Extinction rate of a population with double branching

Each site of an infinite chain is empty (0) or holds a particle (1). Strings of adjacent sites change as follows:
1 → 0 at rate 1
010 → 111 at rate 1
Bound the gap α above the empty state: the supremum of the rates at which the mean particle number decays exponentially from every finite start.

Bounds are rounded outwards (lower ones down, upper ones up). The percentage width comes from the printed bounds.

Let [w] count the occurrences of a pattern w, with * for any site, and let a prime denote the expected rate of change. Empty sites can be eliminated, as in [10] = [1] − [11]. Then
[1]′ = [1] − 4[11] + 2[111]
[11]′ = 2[1] − 6[11] + 2[1*1] − [1*11] − [11*1] + 2[1111]
[111]′ = [1] − 2[11] + 2[1*1] − 4[111] − 2[11*11] + 2[11111]

Lower bounds. These equations need not close. It is enough to find a combination F, at least a multiple of the particle number, with F′ ≤ −γF in every finite configuration; then α ≥ γ.
- F = [1] has F′ = [1] − 4[11] + 2[111]. On the configurations 1, 11, 101, 111, 1001, 1011, 1101, 1111, −F′/F is −1.00, 1.00, −1.00, 1.00, −1.00, 0.33, 0.33, 1.00. In general −F′ + F = 2[11] + 2[011] ≥ 0, which does not show decay.
- F = 2[1] − [11] = [1] + [01] has F′ = −2[11] − 2[1*1] + 4[111] + [1*11] + [11*1] − 2[1111]. On the configurations 1, 11, 101, 111, 1001, 1011, 1101, 1111, −F′/F is 0, 0.67, 0.50, 0.50, 0, 0.60, 0.60, 0.40. In general −F′ = [011] + [101] + [0011] + [0101] ≥ 0, which does not show decay.
- F = 15[1] − 12[11] + 4[111] = 7[1] + 4[01] + 4[010] has F′ = −5[1] + 4[11] − 16[1*1] + 14[111] + 12[1*11] + 12[11*1] − 24[1111] − 8[11*11] + 8[11111]. On the configurations 1, 11, 101, 111, 1001, 1011, 1101, 1111, −F′/F is 0.33, 0.33, 0.87, 0.36, 0.33, 0.45, 0.45, 0.38. In general −F′ − 0.33F = 0.03[1] + 0.02[010] + 0.66[111] + 4[0101] + 4[1010] + 8[01010] ≥ 0, so α ≥ 0.33.

Upper bounds. Ending the process once its particles span more than 3 sites only speeds the decay. The shapes 1, 11, 101, 111 then have the generator G = [[−2,0,0,1], [2,−2,0,0], [2,0,−4,0], [0,2,1,−3]]. The vector f = (24, 34, 14, 34) has −Gf = (14, 20, 8, 20) ≤ 0.589f, so α ≤ 0.589. Widths 2, 4, 6, 9, 12 with f optimized give 2.00, 0.455, 0.410, 0.40005, 0.399269 (the last in 3 s).

An F with F′ ≥ −γF likewise gives α ≤ γ. Linear programs over the patterns up to each length, verified in integers, give:
length | α ≥ | α ≤ | seconds
1 | fails (≈ −1.0) | 1.00 | 0.2
2 | none | 0.726 | 0.2
3 | 0.341 | 0.538 | 0.2
4 | 0.386 | 0.460 | 0.2
5 | 0.3972 | 0.423 | 0.3
6 | 0.39884 | 0.4085 | 0.6
8 | 0.399180 | 0.4008 | 9.6

So 0.399180 ≤ α ≤ 0.399269, a width of 0.022% of the upper bound. Of the lengths tried, 3 is the first to prove exponential extinction.